Density-matrix conditions for a seven-site cluster with nine bonds in the extended Hubbard model

The seven sites have one orbital each, and the nine bonds are 1–2–3–4, 5–6, 1–3, 1–4, 1–5, 2–4 and 5–7. The Hamiltonian is H = −t Σ hᵢⱼ + U Σ nᵢ↑nᵢ↓ + V Σ (nᵢ − 1)(nⱼ − 1), where hᵢⱼ = Σσ (c†ᵢσ cⱼσ + h.c.) hops along a bond. Here t = 1, U = 2 and V = 1 on the bonds, so energies are in units of t.

We bound E₀, the lowest energy of this finite lattice model with five electrons and any spin, by minimizing ⟨H⟩ under conditions that every two-electron density matrix obeys. The dual solutions are verified in interval arithmetic.

Bounds are rounded outwards (lower ones down, upper ones up). Gaps, gains and their percentages come from the printed numbers, and those marked ≤ are rounded up.

The one-electron levels are −3.109, −1.484, 0, 0.679, 1 (twice) and 1.915, so five free electrons leave an open shell, with one in the orbital at 0. The best determinant found gives E₀ ≤ −7.6039 and a Lanczos vector of spin 1/2 over 735 determinants gives E₀ ≤ −7.6879, a correlation energy of 0.0840.

Averaged over spin rotations and the 12 permutations of the sites that preserve H, the one- and two-electron density matrices have 159 distinct entries, which fix ⟨H⟩ and are tied by ⟨Σnᵢ⟩ = 5 and ⟨c†c(Σnᵢ − 5)⟩ = 0. Condition D asks for ⟨A†A⟩ ≥ 0 for every combination A of products cc, which gives blocks of 28 singlet and 21 triplet pairs. Alone, it lets all 10 electron pairs take the ground state of two electrons with the one-body terms divided by 4, after the products of charges are expanded. That energy is at least −2.4381 for a singlet and −2.3931 for a triplet, so E₀ ≥ 9 + 10×(−2.4381) = −15.3810. This puts 3.66 electrons in one orbital.

Q does the same for c†c†, and G for c†c less a constant, with 49 charge and 49 spin operators. T1 and T2 ask for ⟨A†A + AA†⟩ ≥ 0 with A made of ccc or of c†cc, in which three-electron terms cancel; T2 has 343 spin-½ and 147 spin-3/2 operators. Symmetry splits the blocks further.

conditions | largest block | seconds | E₀ ≥ | gap/correlation energy
DQ | 17 | 0.07 | −8.561 | 1039%
DG | 27 | 0.1 | −7.808 | 143%
DQG | 27 | 0.1 | −7.8049 | 139%
DQG + T1 | 50 | 0.2 | −7.7408 | 63%
DQG + T2 terms within a bond | 38 | 0.2 | −7.8049 | 139%
DQG + T2 terms on any two sites | 71 | 0.3 | −7.8037 | 138%
DQG + T1 + T2 | 155 | 1.6 | −7.7305 | 51%
DQG at Sᶻ = ½, without the spin average | 53 | 0.7 | −7.7298 | 50%

The optima found violate the missing conditions by these lowest eigenvalues, for A with a unit vector of coefficients over distinct products of spin orbitals.

optimum | Q (singlet, triplet) | G (charge, spin) | T1 (spin ½, 3/2) | T2 (spin ½, 3/2)
D | −1.5, −1.5 | −3.2, −5.5 | −1.5, −1.5 | −5.5, −5.5
DQ | imposed | −0.59, −0.068 | −0.23, −0.17 | −0.61, −0.18
DG | −0.0047, −0.0034 | imposed | −0.016, −0.016 | −0.015, −0.016
DQG | imposed | imposed | −0.013, −0.014 | −0.013, −0.015
DQG + T1 | imposed | imposed | imposed | −0.0046, −0.0041

A most violated T2 operator at the DQG optimum has 0%, 41% and 59% of its weight on one, two and three sites. Of the 0.0744 that T1 and T2 gain together, T1 alone brings 86% and T2 within bonds 0%. Taking one block out of DQG lowers its unrounded bound by 0.597 for G's charge block, 0.287 for D's singlets, 0.083 for G's spin block, 0.034 for D's triplets and 0.002 for Q's singlets, and by under 0.001 for Q's triplets. Some of the uncertified optimal moments compare with the symmetry-averaged trial state's as follows.

moment | DQ | DQG | all five | trial state
⟨n₁⟩ | 0.738 | 0.668 | 0.637 | 0.680
⟨n₂⟩ | 0.623 | 0.677 | 0.720 | 0.549
⟨n₅⟩ | 1.114 | 1.105 | 1.150 | 1.031
⟨n₆⟩ | 0.640 | 0.598 | 0.527 | 0.821
⟨n₁↑n₁↓⟩ | 0.057 | 0.083 | 0.085 | 0.103
⟨n₂↑n₂↓⟩ | 0.026 | 0.067 | 0.087 | 0.062
⟨n₅↑n₅↓⟩ | 0.222 | 0.304 | 0.323 | 0.253
⟨n₆↑n₆↓⟩ | 0.009 | 0.024 | 0.026 | 0.054
⟨h₁₂⟩ | 0.689 | 0.794 | 0.823 | 0.776
⟨h₁₅⟩ | 0.641 | 0.853 | 0.831 | 1.083
⟨h₂₃⟩ | 0.824 | 0.928 | 0.874 | 1.093
⟨h₅₆⟩ | 0.821 | 1.187 | 1.194 | 1.100
⟨S₁·S₂⟩ | −0.075 | −0.077 | −0.076 | −0.058
⟨S₁·S₅⟩ | −0.083 | −0.082 | −0.078 | −0.115
⟨S₂·S₃⟩ | −0.107 | −0.109 | −0.090 | −0.122
⟨S₅·S₆⟩ | −0.115 | −0.168 | −0.162 | −0.153
natural occupation 2 | 1.660 | 1.938 | 1.948 | 1.948
natural occupation 3 | 0.504 | 0.488 | 0.366 | 1.000
natural occupation 4 | 0.338 | 0.213 | 0.283 | 0.049

As the electron number N varies, the first three rungs give these lower bounds.

N | best determinant | trial spin | E₀ ≤ | DQ | DG | DQG | last gap/correlation energy
2 | −2.67508 | 0 | −2.70505 | −2.70506 | −2.70506 | −2.70506 | ≤0.04%
3 | −5.8903 | 1/2 | −5.9234 | −5.962 | −5.9274 | −5.9262 | 8.5%
4 | −7.9902 | 0 | −8.0534 | −8.156 | −8.0587 | −8.0577 | 6.8%
5 | −7.6039 | 1/2 | −7.6879 | −8.561 | −7.808 | −7.8049 | 139%
6 | −7.155 | 1 | −7.239 | −8.597 | −7.363 | −7.350 | 132%
7 | −5.966 | 3/2 | −6.045 | −8.124 | −6.256 | −6.191 | 185%